One qubit and one mode with anisotropic coupling

With Pauli matrices X, Y, Z and an untruncated oscillator a, in units of a's quantum,
H = Z + a†a + [(1.5X + 0.75iY)a† + h.c.].
Bound the ground energy E from below, by sums of squares and by constraints on the ground state's moments.

Bounds are rounded outwards (lower ones down, upper ones up). Gaps and percentages come from the printed numbers, unless stated otherwise.

H is real and commutes with Z(−1)^(a†a). A Ritz state with up to 16 quanta gives E ≤ −2.565838, which is S ≈ 1.57 below the uncoupled level at −1.000. Dropping the square A†A with A = 1.5X + 0.75iY + a leaves −2.8125 + 3.25Z, so E ≥ −6.0625, a gap of 2.2 S.

Any other squares A†A may be dropped too, if what remains acts on the qubit alone. Letting A combine a, a† and qubit operators of the same symmetry gives −3.3948, closing 76% of that gap. Further terms in A, the best pair first:
Za and Za†: −2.7236, 95% closed.

Rounded, such a certificate is H = R + Σ Qᵢⱼvᵢ†vⱼ, with Q positive semidefinite and given by its lower triangle:
v = (X, iY, a, a†, Za, Za†),
Q = [1.25; −0.63, 1.25; 0.46, 0.08, 0.36; 0.29, −0.29, 0, 0.14; 0.09, 0.46, 0.13, 0, 0.36; −0.29, 0.29, 0, −0.13, 0, 0.14].
Expanding reproduces H's terms with oscillators, here up to adjoints:
Xa: 0.46 + 0.29 + 0.46 + 0.29 = 1.5
iYa: −0.09 − 0.29 − 0.08 − 0.29 = −0.75
a†a: 0.36 + 0.14 + 0.36 + 0.14 = 1
Za†a: 2·0.13 − 2·0.13 = 0
What remains is R = −2.78, so E ≥ −2.78. This short version closes 94% of the first gap.

Allowing every A that is linear in the oscillator is the same as minimizing ⟨H⟩ over moments of degree 2 with all ⟨A†A⟩ ≥ 0, and gives −2.7236. An eigenstate also has ⟨[H, O]⟩ = 0, which that optimum violates. For example, with shares from unrounded bounds:
[H, Xa] = −1.5 + 0.75Z − Xa + 2iYa − 1.5(Za² − Za†a) has the mean 0.59. Imposed alone, it closes 68% of what is left.
[H, iYa] = 0.75 − 1.5Z + 2Xa − iYa − 3(Za² + Za†a) has the mean 0.59. Imposed alone, it closes 2.9% of what is left.
A ground state has ⟨O†[H, O]⟩ ≥ 0 as well, since O cannot lower its energy. One case limits the fourth moment:
O = a²: ⟨3Xa†²a + 1.5iYa†²a + 2a†²a²⟩ ≤ 0.

In the table O runs over the products whose commutator fits the degree, and ⟨Oᵢ†[H, Oⱼ]⟩ is a positive matrix.
constraints | moments | lower bound | gap/S | time
degree 2: squares | 7 | −2.7236 | 0.10 | 10 ms
and [H, O] | 7 | −2.5886 | 0.014 | 10 ms
and O†[H, O] | 7 | −2.5886 | 0.014 | 20 ms
degree 4: squares alone | 17 | −2.7236 | 0.10 | 20 ms
and O†[H, O] for O = a² | 17 | −2.6101 | 0.028 | 20 ms
and [H, O] | 17 | −2.5714 | 0.0035 | 20 ms
and O†[H, O] | 17 | −2.565892 | 3.4e-5 | 30 ms
Squares of degree 4 alone gain nothing, as their quartic terms cannot cancel. The solver's residuals are bounded with the ground state's ‖aᵏψ‖ ≤ 2.25ᵏ, which follows from taking those powers for O. Maximizing ⟨H⟩ under the last row's constraints gives E ≤ −2.538 with no trial state.

With ⟨H⟩ held below the Ritz bound, the sixth row encloses these moments of the equal mixture of ground states:
moment | first row's optimum (uncertified) | proved
⟨Z⟩ | −0.329 | [−0.40, −0.31]
⟨Xa⟩ | −1.270 | [−1.24, −1.04]
⟨iYa⟩ | 0.176 | [0.14, 0.18]
⟨a²⟩ | 1.773 | [1.44, 1.76]
⟨a†a⟩ | 1.678 | [1.24, 1.69]